Beyond T2 with three-electron density matrices: nitrosobenzene (C₆H₅NO), (6e, 6o)

The model geometry is planar Cs, with these bond lengths in Å: N–O 1.23; C1–N 1.40; C1–C2 1.40; C1–C6 1.40; C2–C3 1.38; C3–C4 1.39; C4–C5 1.39; C5–C6 1.38; C2–H1 1.08; C3–H2 1.08; C4–H3 1.08; C5–H4 1.08; C6–H5 1.08. Angles: C6–C1–C2 120°, N–C1–C2 116°, C3–C2–C1 120°, C5–C6–C1 120°, O–N–C1 118°, H1–C2–C1 119°, H5–C6–C1 119°, H2–C3–C2 120°, H4–C5–C6 120°, H3–C4–C3 120°. Dihedral: O–N–C1–C2 180°. H is the Coulomb Hamiltonian of 6 electrons in the 6 natural orbitals of a ¹A′ CASSCF/6-31G solution, with 25 inner orbitals (22 a′, 3 a″) kept full. This finite model is defined by its integrals in double precision, and its lower bounds say nothing about the continuum.

Orbitals (Cs labels; main atomic weights):
1 (a′): on N; N 2s 55%, N 2p 26%
2 (a′): σ(C3–C4); C3/C4 2p 76%, C4 2s 10%
3 (a″): π(C3–C4); C3 2p 44%, C4 2p 40%
4 (a″): π*(C3–C4); C4 2p 44%, C3 2p 39%
5 (a′): σ*(C3–C4); C3 2p 28%, C4 2p 28%, C4 2s 20%
6 (a″): π*(N–O); N 2p 58%, O 2p 33%

The determinant Φ with occupations |222000⟩ lies at −359.1912 hartree. E is H's lowest singlet eigenvalue, in millihartree (mEh) from there, and −E will be called the correlation energy. How much of the gap that the two-electron conditions leave do the four three-electron conditions close, and which of them matter?

Energy bounds are rounded outwards (lower ones down, upper ones up). The gaps and percentages that follow come from the printed numbers, and are rounded up where marked ≤.

⟨H⟩ is linear in the one- and two-electron density matrices (the moments), so its minimum under conditions that every state obeys is a lower bound, here certified in interval arithmetic. The minimizing moments are called the optimum. With annihilators a, occupations n = a†a and their total N, ⟨B†B⟩ ≥ 0 for any linear combination B of monomials aa (D), a†a† (Q) or a†a (G). For aaa (T1) or a†aa (T2), the three-electron terms cancel in ⟨B†B + BB†⟩ ≥ 0. The moments are spin-invariant, and obey the sum rules ⟨X(N − 6)⟩ = ⟨XS_z⟩ = 0 for X = 1 or a†a.

Full CI (92 ¹A′ functions) gives a state Ψ with the leading weights |222000⟩ 0.966, |220200⟩ 0.015, |211110⟩ 0.0091, |022002⟩ 0.0053, |202020⟩ 0.0042, |200220⟩ 0.00022. Ψ proves E ≤ −48.3393 and is numerically exact, so a lower bound's gap to that is its own slack. With two-electron moments alone:
conditions | E ≥ | gap | gap over −E | seconds
DQG | −49.335 | 0.9957 | 2.1% | 0.1
DQG+T1 | −48.692 | 0.3527 | 0.73% | 0.2
DQG+T1+T2 | −48.3795 | 0.0402 | 0.083% | 0.9

T1 and T2 each ask only that a sum of two squares be positive. With three-electron moments as further unknowns, each square can be held positive alone: ⟨B†B⟩ ≥ 0 for B of type aaa (D3) and a†a†a† (Q3), which add up to T1, and a†aa (E3) and a†a†a (F3), which add up to T2. The sum rules, now also with X = a†a†aa, tie the 20 electron triples to the 15 pairs. The unknowns grow from 201 to 1,571, and the new conditions are matrices of these sizes, by spatial symmetry.
operators | a′ | a″
D3, Q3, spin 1/2 | 35 | 35
D3, Q3, spin 3/2 | 10 | 10
E3, F3, spin 1/2 | 108 | 108
E3, F3, spin 3/2 | 45 | 45

Each line below adds some of them to DQG+T1+T2. An eigenvalue is the least value of a condition's mean square over B with coefficients of norm 1, and the last column has those below −10⁻⁵ of the conditions left out, at the optimum found. That optimum is uncertified. Its three-electron moments do not enter ⟨H⟩ and need not be unique, so one violated inequality can sometimes be mended at no cost, even where the whole condition cannot.
added | E ≥ | gap over −E | share of the DQG+T1+T2 gap closed | seconds | eigenvalues
D3 and Q3 | −48.3794 | 0.083% | 0.2% | 6.6 | E3 −0.00086, F3 −0.0011
E3 | −48.3394 | ≤ 0.00021% | 99.8% | 7.2 | Q3 −0.00001, F3 −0.00002
F3 | −48.3395 | ≤ 0.00042% | 99.5% | 6.6 | D3 −0.00002, E3 −0.00003
E3 and F3 | −48.3394 | ≤ 0.00021% | 99.8% | 9.7 | –
all four | −48.3394 | ≤ 0.00021% | 99.8% | 12 | –

With D3 and Q3, the optimum violates F3, for example on orbitals 2 [σ(C3–C4)], 3 [π(C3–C4)], 4 [π*(C3–C4)] and 5 [σ*(C3–C4)]. Take B₁ = a†₄↑a†₅↓a₂↓, B₂ = a†₄↑a†₅↑a₂↑ and B₃ = a†₃↓a†₄↑a₄↓.
rounded mean of | Ψ | optimum
B₁†B₁ = n₂↓(1−n₄↑)(1−n₅↓) = n₂↓ − n₂↓n₄↑ − n₂↓n₅↓ + n₂↓n₄↑n₅↓ | 0.97427 | 0.97415
B₂†B₂ = n₂↑(1−n₄↑)(1−n₅↑) | 0.97253 | 0.97240
B₃†B₃ = (1−n₃↓)(1−n₄↑)n₄↓ | 0.00418 | 0.00412
B₁†B₂ = −(1−n₄↑)a†₂↓a†₅↑a₅↓a₂↑ | 0.00191 | 0.00178
B₁†B₃ = (1−n₄↑)a†₂↓a†₃↓a₅↓a₄↓ | 0.03436 | 0.03451
B₂†B₃ = (1−n₄↑)a†₂↑a†₃↓a₅↑a₄↓ | 0.05356 | 0.05390
For B = 2B₁ + 3B₂ − 51B₃, the last column gives ⟨B†B⟩ = 4×0.97415 + 9×0.97240 + 2601×0.00412 + 12×0.00178 − 204×0.03451 − 306×0.05390 = −0.14776, against 0.14615 in Ψ. T2 lets this pass, because the optimum's ⟨BB†⟩ is about 11, which makes up for it. Imposing this 3×3 block alone gives E ≥ −48.3766, closing 7.0% of the gap of that rung.

The optima can be compared with Ψ. In this selection, n with no arrow counts both spins, and S is an orbital's spin.
rounded mean of | Ψ | all four | DQG+T1+T2 | DQG
n₁ | 1.989 | 1.989 | 1.989 | 1.989
n₂ | 1.982 | 1.982 | 1.981 | 1.981
n₃ | 1.961 | 1.961 | 1.961 | 1.958
n₄ | 0.040 | 0.040 | 0.039 | 0.042
n₅ | 0.018 | 0.018 | 0.019 | 0.019
n₆ | 0.011 | 0.011 | 0.011 | 0.011
a†₄↑a†₄↓a₃↓a₃↑ | −0.121 | −0.121 | −0.120 | −0.124
a†₆↑a†₆↓a₁↓a₁↑ | −0.074 | −0.074 | −0.074 | −0.074
a†₅↑a†₅↓a₂↓a₂↑ | −0.066 | −0.066 | −0.066 | −0.068
S₂·S₅ | −0.006 | −0.006 | −0.006 | −0.006

So −48.3394 ≤ E ≤ −48.3393. The three-electron conditions close the gap to 0.0001 mEh, for 13 times the run time.